Replacing the long-range repulsion in 3-aminoacrolein by a short-range lower bound

The molecule is C₃H₅NO, with the SMILES NC=CC=O. Its five heavy atoms, numbered in that order, have one π orbital each, and the four bonds are 1–2–3–4–5. The Hamiltonian is H = −t Σ hᵢⱼ + Σ εᵢnᵢ + U Σ nᵢ↑nᵢ↓ + Σ Vᵢⱼ(nᵢ − zᵢ)(nⱼ − zⱼ), where hᵢⱼ = Σσ (c†ᵢσ cⱼσ + h.c.) hops along a bond. Here t = 2.4 eV and U = 11.26 eV. The site energy εᵢ is −10 eV on nitrogen 1, −4 eV on oxygen 5, and 0 elsewhere. The core charge zᵢ is 2 on atom 1, and 1 elsewhere. The geometry is idealized as flat, with bonds of 1.4 Å and 120° angles; 1–2–3–4 and 2–3–4–5 are trans. The last sum has each pair of atoms once. At r Å apart, Vᵢⱼ is Ohno's form U/√(1 + (Ur/14.4)²) rounded to 0.01 eV, which at the shortest distances gives 7.59 eV at 1.40 Å, 5.25 eV at 2.425 Å and 3.67 eV at 3.704 Å.

E₀ is the lowest energy of this finite Pariser–Parr–Pople model with six π electrons. How much of the repulsion can a short-range model keep, while staying below it as an operator?

Bounds are rounded outwards (lower ones down, upper ones up), and the uniform repulsion W is rounded down. Errors come from the printed numbers.

Up to one-body terms the repulsion is ½Σᵢⱼ Vᵢⱼnᵢnⱼ, with Vᵢᵢ = U. Its rows are:
atom 1: 11.26, 7.59, 5.25, 3.67, 2.87
atom 2: 7.59, 11.26, 7.59, 5.25, 3.67
atom 3: 5.25, 7.59, 11.26, 7.59, 5.25
atom 4: 3.67, 5.25, 7.59, 11.26, 7.59
atom 5: 2.87, 3.67, 5.25, 7.59, 11.26

Put xᵢ = nᵢ − ρᵢ, with ρ = (1.71, 0.99, 1.15, 0.66, 1.49) rounded from the density of H's numerical ground state, so that Σxᵢ = 0; all eigenvalues below are on such neutral vectors. If V − W is positive semidefinite on them, dropping ½x·(V − W)x can only lower the energy. This is Onsager's argument, and it leaves the repulsion W and a one-body potential. The simpler model's ground state, tried in the full H, also gives an upper bound. A uniform on-site W can be as large as V's least eigenvalue, 2.495 eV, whose charge pattern is (0.19, −0.51, 0.63, −0.51, 0.19). With W = 2.49 eV, the dropped term's mean in H's numerical ground state is spread over V's eigenvectors as follows.

eigenvalue v | ⟨x²⟩ along it | ½(v − 2.49)⟨x²⟩
2.495 | 0.6927 | 0.002
3.103 | 0.5487 | 0.168
5.617 | 0.3367 | 0.526
11.297 | 0.1356 | 0.597

A small semidefinite program then chooses, for each of two ranges, a W that is positive semidefinite on neutral vectors and makes that mean nearly least, and V − W ⪰ 0 is checked exactly after rounding. The table has each entry where some W isn't 0.

atom or pair | V | W on-site | W up to one bond
1 | 11.26 | 4.58 | 8.25
2 | 11.26 | 1.62 | 6.01
3 | 11.26 | 3.34 | 2.99
4 | 11.26 | 1.31 | 5.99
5 | 11.26 | 5.33 | 8.49
1–2 | 7.59 | 0 | 3.93
2–3 | 7.59 | 0 | 0.84
3–4 | 7.59 | 0 | 0.83
4–5 | 7.59 | 0 | 3.91

Each interacting model's energy is certified by Cholesky factorization in every spin sector, in about 0.01 s. The best determinant found gives −22.098 eV, which is 0.435 eV above the last row's upper bound. Errors are measured from that bound, as shares of this correlation energy.

W | largest eigenvalue of V − W | dropped term's mean in H's state | Σ⟨nᵢ↑nᵢ↓⟩ in the simpler model | E₀ ≥ | E₀ ≤ | lower bound's error
none (Hartree) | 11.30 | 3.427 | 1.86 | −26.682 | −21.252 | 954%
uniform on-site | 8.81 | 1.293 | 1.80 | −24.030 | −22.238 | 344%
on-site | 7.96 | 0.872 | 1.82 | −23.555 | −22.319 | 235%
up to one bond | 0.91 | 0.191 | 1.80 | −22.730 | −22.527 | 45%
all of V | 0.00 | 0.000 | 1.80 | −22.534 | −22.533 | –

Cutting V off in the fluctuations x, while keeping the one-body potential, isn't safe. Taking U alone or U and the bonds' Vᵢⱼ as W leaves least eigenvalues of −8.77 and −7.92 eV in V − W, and gives energies of about −17.690 and −23.030 eV, the first of which is above E₀.